Exact dimer ground states of a spin-(3/2, 3/2, ½, ½) chain with two dimers per cell

Each cell n ∈ ℤ has spins aₙ, bₙ, cₙ and dₙ of lengths 3/2, 3/2, ½ and ½ (ħ = 1), in that order. With Tₙ = aₙ + bₙ and Uₙ = cₙ + dₙ,

H = D + λV, D = Σₙ [0.5 Tₙ² + 0.5 Uₙ²], V = Σₙ [dₙ·Tₙ + aₙ·Uₙ + 2 aₙ₊₁·Uₙ + cₙ₊₁·Uₙ].

Singlets on these dimers have energy 0. Bracket the range −λ₋ ≤ λ ≤ λ₊ in which no state is lower.

Bounds are rounded outwards (lower ones down, upper ones up), but values after ≈ are rounded to the nearest. Percentages come from the printed bounds.

If C is a spin, or a sum of spins, outside a dimer of total spin T, and has length at most ℓ, then −r T²/2 ≤ C·T ≤ ℓ T²/2, with r = 1 for ℓ = ½ and ℓ + 1 otherwise, the triplet being the worst case. H ≥ 0 as long as each dimer's term in D pays for its terms in λV.

For λ > 0, the terms of V, grouped by dimer, obey dₙ·Tₙ ≥ −Tₙ²/2 and (aₙ + aₙ₊₁ + cₙ₊₁)·Uₙ + aₙ₊₁·Uₙ ≥ −(9/2 + 5/2) Uₙ²/2, so λ₊ ≥ 1/7.

Any state with ⟨λV⟩ < 0 wins once |λ| > ⟨D⟩/|⟨V⟩|. Trial states that gained little or nothing are left out. As a product state that repeats every two cells, couple b₁ + d₁ (spin 2) with a₁ to total spin ½, pointing up, so that ⟨a₁·b₁⟩ = −27/8, ⟨a₁·d₁⟩ = −9/8, ⟨bᶻ₁⟩ = 3/4, ⟨dᶻ₁⟩ = 1/4 and ⟨aᶻ₁⟩ = −1/2; couple c₁ + b₂ (spin 2) with a₂ to total spin ½, pointing up, so that ⟨c₁·a₂⟩ = −9/8, ⟨a₂·b₂⟩ = −27/8, ⟨cᶻ₁⟩ = 1/4, ⟨bᶻ₂⟩ = 3/4 and ⟨aᶻ₂⟩ = −1/2; couple c₂ with d₂ to a singlet, so that ⟨c₂·d₂⟩ = −3/4. Per cell this has ⟨D⟩ = 25/32 and ⟨V⟩ = −33/16, so λ₊ ≤ 25/66 ≈ 0.3788. The best state of a finite run, with singlets elsewhere, gives λ₊ ≤ 0.3774 on c₁…b₂ (total spin 1), 0.3182 on a₁…b₂ (1) and 0.3069 on a₁…d₂ (1). Matrix-product states of bond dimension χ give λ₊ ≤ 0.8696/2.8859 ≤ 0.3014 (χ = 8) and 0.8606/2.8633 ≤ 0.3006 (χ = 16). Sharing each term among its copies in a cluster, equally or optimally, gives these lower bounds on λ₊:

best cluster tried of each length | equal shares | optimized | short of 0.3006 by | time
c₁…d₂ | 0.225 | 0.282 | 6.2% | 0.04 s
b₁…d₂ | 0.225 | 0.282 | 6.2% | 0.06 s
c₁…b₃ | 0.235 | 0.282 | 6.2% | 0.7 s
c₁…c₃ | 0.212 | 0.282 | 6.2% | 3 s

So 0.282 ≤ λ₊ ≤ 0.3006. The lower bound comes from the row c₁…d₂, and the upper from the state with χ = 16, by separate certificates that are not printed.

For λ < 0, the terms of −V, grouped by dimer, obey −dₙ·Tₙ ≥ −(1/2) Tₙ²/2 and −(aₙ + aₙ₊₁ + cₙ₊₁)·Uₙ − aₙ₊₁·Uₙ ≥ −(7/2 + 3/2) Uₙ²/2, so λ₋ ≥ 1/5. H is also the sum of the translates of

0.5 T₂² + 0.375 U₁² + 0.125 U₂² + λ[d₂·T₂ + a₂·U₂ + 2 a₂·U₁ + c₂·U₁],

which on c₁…d₂ first turns negative at |λ| = 0.3502 for total spin 1, 0.3052 for 2, 0.4875 for 3 and 0.7541 for 4 (and no sooner for any other), so λ₋ ≥ 0.305.

As a product state that repeats every cell, couple d₁ + a₂ (spin 2) with b₂ to total spin ½, pointing up, so that ⟨d₁·b₂⟩ = −9/8, ⟨a₂·b₂⟩ = −27/8, ⟨dᶻ₁⟩ = 1/4, ⟨aᶻ₂⟩ = 3/4 and ⟨bᶻ₂⟩ = −1/2; point c₁ up. Per cell this has ⟨D⟩ = 5/4 and ⟨V⟩ = 13/4, so λ₋ ≤ 5/13 ≈ 0.3846. Finite runs give λ₋ ≤ 0.3780 on c₁…b₃ (total spin 2). Matrix-product states give λ₋ ≤ 1.4132/4.4576 ≤ 0.3171 (χ = 4) and 1.3303/4.2496 ≤ 0.3131 (χ = 8). The shares printed above for c₁…d₂ are rounded, so its optimized bound below is higher. Clusters give these lower bounds on λ₋:

best cluster tried of each length | equal shares | optimized | short of 0.3131 by | time
c₁…d₂ | 0.271 | 0.3053 | 2.5% | 0.03 s
b₁…d₂ | 0.271 | 0.3053 | 2.5% | 0.05 s
c₁…b₃ | 0.302 | 0.3075 | 1.8% | 0.8 s
c₁…c₃ | 0.280 | 0.3088 | 1.4% | 4 s

So 0.3088 ≤ λ₋ ≤ 0.3131. The lower bound comes from the row c₁…c₃, and the upper from the state with χ = 8, by separate certificates that are not printed.